The best order of 6 unequal ions in a linear harmonic trap

6 classical particles move on the x axis: 4 of kind A (charge q = 1, trap energy 0.5x² − 0.2x) and 2 of kind B (charge q = 4, trap energy 2x² + 0.4x). A pair at distance r adds qq′/r. Find the order in the ground state, and enclose its energy E₀.

Bounds, including the cost of other orders, are rounded outwards (lower ones down, upper ones up), and the closest rival's energy down and its slack up. Percentages come from the printed bounds.

In a fixed order each pair energy is convex in x′ − x, so it lies above its tangent at trial positions, a constant force qq′/r². The particles then decouple. With G the net force on one from the others and the linear term, minimizing kx²/2 − Gx, where k = q, gives E ≥ E_trial − Σ (kx − G)²/(2k) for that whole order. Take BBAAAA at −1.83, −0.14, 0.95, 1.59, 2.27, 3.06. For each later particle, a row gives the distance, the pair energy and the force on that particle.
B₁ | 1.69, 9.4675, 5.602 | 2.78, 1.4388, 0.5176 | 3.42, 1.1696, 0.342 | 4.1, 0.9756, 0.238 | 4.89, 0.818, 0.1673
B₂ | 1.09, 3.6697, 3.3667 | 1.73, 2.3121, 1.3365 | 2.41, 1.6598, 0.6887 | 3.2, 1.25, 0.3906
A₃ | 0.64, 1.5625, 2.4414 | 1.32, 0.7576, 0.5739 | 2.11, 0.4739, 0.2246
A₄ | 0.68, 1.4706, 2.1626 | 1.47, 0.6803, 0.4628
A₅ | 0.79, 1.2658, 1.6023
particle | G | kx | slack
B₁ | −7.2669 | −7.32 | 0.00035
B₂ | −0.5805 | −0.56 | 5.3×10⁻⁵
A₃ | 0.8444 | 0.95 | 0.0056
A₄ | 1.6945 | 1.59 | 0.0055
A₅ | 2.2609 | 2.27 | 4.1×10⁻⁵
A₆ | 3.0476 | 3.06 | 7.7×10⁻⁵
The rows' pair energies sum to 13.8695 + 8.8916 + 2.794 + 2.1509 + 1.2658, and the trap adds 13.3486. The minimum for BBAAAA is therefore in [42.308, 42.321].

trial for BBAAAA | lower | upper | gap/E₀
equal spacing 1 from −1.5, matched to the equilibrium | 2 | 47 | 106%
equilibrium rounded to 0.1 | 41.63 | 42.37 | 1.7%
equilibrium rounded to 0.01 | 42.308 | 42.321 | 0.031%
equilibrium rounded to 0.001 | 42.319719 | 42.319769 | 0.00012%

The closest rival, ABBAAA, taken at −2.64, −1.31, 0.32, 1.46, 2.17, 2.98, has the unbalanced forces −0.012, 0.01, −0.013, −0.018, 0.032, −0.009, so it can't go below its energy less its slack, 42.598 − 0.001 = 42.597. Certifying all 15 orders at their equilibria, in interval arithmetic, took 0.03 s.
rank | order | spacings | E, at least
1 | BBAAAA | 1.69, 1.09, 0.65, 0.68, 0.79 | 42.319765
2 | ABBAAA | 1.33, 1.63, 1.14, 0.71, 0.81 | 42.598
3 | BABAAA | 1.15, 1.07, 1.13, 0.71, 0.80 | 42.707
4 | ABABAA | 1.32, 1.11, 1.06, 1.22, 0.84 | 43.222
5 | AABBAA | 0.81, 1.14, 1.61, 1.24, 0.85 | 43.46
6 | BAABAA | 1.11, 0.63, 1.01, 1.21, 0.84 | 43.49
7 | ABAABA | 1.32, 1.06, 0.62, 1.02, 1.41 | 44.29
8 | AABABA | 0.80, 1.13, 1.08, 1.07, 1.42 | 44.38
9 | BAAABA | 1.09, 0.60, 0.59, 1.00, 1.40 | 44.63
10 | AAABBA | 0.78, 0.68, 1.05, 1.61, 1.44 | 44.87
11 | ABAAAB | 1.31, 1.05, 0.59, 0.59, 1.02 | 45.85
12 | AABAAB | 0.80, 1.13, 1.04, 0.62, 1.05 | 45.86
13 | AAABAB | 0.77, 0.67, 1.04, 1.08, 1.09 | 46.20
14 | BAAAAB | 1.08, 0.59, 0.56, 0.58, 1.01 | 46.22
15 | AAAABB | 0.76, 0.65, 0.61, 0.99, 1.64 | 46.90
The first equilibrium's energy is at most 42.319766. So 42.319765 ≤ E₀ ≤ 42.319766, and the ground state is BBAAAA. Any other order costs at least 0.27 more, about 0.64% of E₀.